Three strictly correlated electrons in a dot of 13 squares

In the continuous plane, the density ρ is constant on unit squares, listed with their lowest corners: A (1,0) 0.35, B (2,0) 0.2, C (1,1) 0.3, D (2,1) 0.3, E (1,2) 0.15, F (2,2) 0.35, G (3,2) 0.25, H (4,2) 0.1, J (0,3) 0.2, K (1,3) 0.1, L (2,3) 0.25, M (3,3) 0.3, P (2,4) 0.15. Pairs at distance d repel with w = 1/√(d² + 1). V is the least mean repulsion of any plan, a joint distribution of the 3 positions with density ρ.

Bounds on V are rounded outwards (lower ones down, upper ones up), and the constant κ is rounded up. Gaps come from the printed numbers.

With ∫rρ = (6.95, 6.95) and ∫r²ρ = 39.40, the mean d² of a pair is at most (39.40 − 96.61/3) ≈ 7.20, which would need a fixed centre of mass. As w is falling and convex in d², V ≥ 1.047.

A plan on cell centres becomes a continuous one, with the same distances, when all particles slide together across their cells. This one gives V ≤ 1.214:
probability | cells | d² | repulsion, rounded
0.15 | ADL | 2, 10, 4 | 0.5774 + 0.3015 + 0.4472 = 1.3261
0.05 | AFM | 5, 13, 2 | 0.4082 + 0.2673 + 0.5774 = 1.2529
0.15 | AFP | 5, 17, 4 | 0.4082 + 0.2357 + 0.4472 = 1.0911
0.05 | BEG | 5, 5, 4 | 0.4082 + 0.4082 + 0.4472 = 1.2636
0.1 | BEM | 5, 10, 5 | 0.4082 + 0.3015 + 0.4082 = 1.1179
0.05 | BFJ | 4, 13, 5 | 0.4472 + 0.2673 + 0.4082 = 1.1227
0.1 | CFH | 2, 10, 4 | 0.5774 + 0.3015 + 0.4472 = 1.3261
0.1 | CGK | 5, 4, 5 | 0.4082 + 0.4472 + 0.4082 = 1.2636
0.1 | CGL | 5, 5, 2 | 0.4082 + 0.4082 + 0.5774 = 1.3938
0.15 | DJM | 8, 5, 9 | 0.3333 + 0.4082 + 0.3162 = 1.0577

For a lower bound, take any plan and round each coordinate up or down at random, independently and without bias, to a mesh of spacing h. That adds a variance of h²/6 on average, so if w″ ≤ κ the repulsion rises by at most κh²/6 for each pair and axis, or κh² in all. Here w″ peaks at d² = 1.5, and κ = 0.203 suffices. Whatever the plan, each cell's weight goes equally to its corners, giving node occupations m. So for any potential u on the nodes, the rounded plan costs at least the mesh bound, Σmu + min(repulsion − Σu), minimized over all their configurations. For h = 1, with an optimal u rounded:
y = 0, x = 1, 2, 3: m = 0.0875, 0.1375, 0.05; u = 0.069, 0.125, 0.093
y = 1, x = 1, 2, 3: m = 0.1625, 0.2875, 0.125; u = 0.21, 0.324, 0.303
y = 2, x = 1, 2, 3, 4, 5: m = 0.1125, 0.275, 0.225, 0.0875, 0.025; u = 0.308, 0.519, 0.465, 0.251, 0.068
y = 3, x = 0, 1, 2, 3, 4, 5: m = 0.05, 0.1125, 0.2125, 0.2875, 0.1625, 0.025; u = 0.075, 0.272, 0.445, 0.441, 0.246, 0.049
y = 4, x = 0, 1, 2, 3, 4: m = 0.05, 0.075, 0.125, 0.175, 0.075; u = 0, 0.141, 0.231, 0.235, 0.138
y = 5, x = 2, 3: m = 0.0375, 0.0375; u = 0.049, 0.046
Rounded down, Σmu is 0.8900 and the minimum is 0.2116, with particles at (1, 0), (2, 2) and (4, 4).

Finer meshes, with upper bounds from sliding plans across cells of side h (the best of which stands for V in gap/V), give
h | nodes | mesh bound | κh², rounded up | V ≥ | V ≤ | gap/V | time
1 | 24 | 1.101 | 0.203 | 0.898 | 1.214 | 28% | 0.02 s
1/2 | 73 | 1.134 | 0.051 | 1.083 | 1.160 | 6.7% | 0.05 s
1/3 | 148 | 1.140 | 0.023 | 1.117 | 1.152 | 3.1% | 0.3 s
1/4 | 249 | 1.1427 | 0.0127 | 1.1300 | 1.1492 | 1.7% | 1 s
1/6 | 529 | 1.1444 | 0.0057 | 1.1387 | 1.1472 | 0.74% | 12 s

Averages over the finest plan (uncertified):
one electron in | the others' centre | nearest neighbour
A, around (1.5, 0.5) | (2.7, 3.0) | 2.2
B, around (2.5, 0.5) | (2.2, 2.9) | 2.1
C, around (1.5, 1.5) | (2.9, 2.8) | 2.0
D, around (2.5, 1.5) | (1.9, 2.9) | 1.9
E, around (1.5, 2.5) | (3.0, 2.0) | 2.0
F, around (2.5, 2.5) | (2.2, 2.2) | 2.0
G, around (3.5, 2.5) | (1.7, 2.4) | 2.0
H, around (4.5, 2.5) | (1.9, 2.1) | 2.3
J, around (0.5, 3.5) | (2.7, 2.1) | 2.5
K, around (1.5, 3.5) | (2.7, 1.8) | 2.2
L, around (2.5, 3.5) | (2.3, 1.5) | 2.0
M, around (3.5, 3.5) | (1.9, 1.6) | 2.1
P, around (2.5, 4.5) | (2.1, 1.6) | 2.3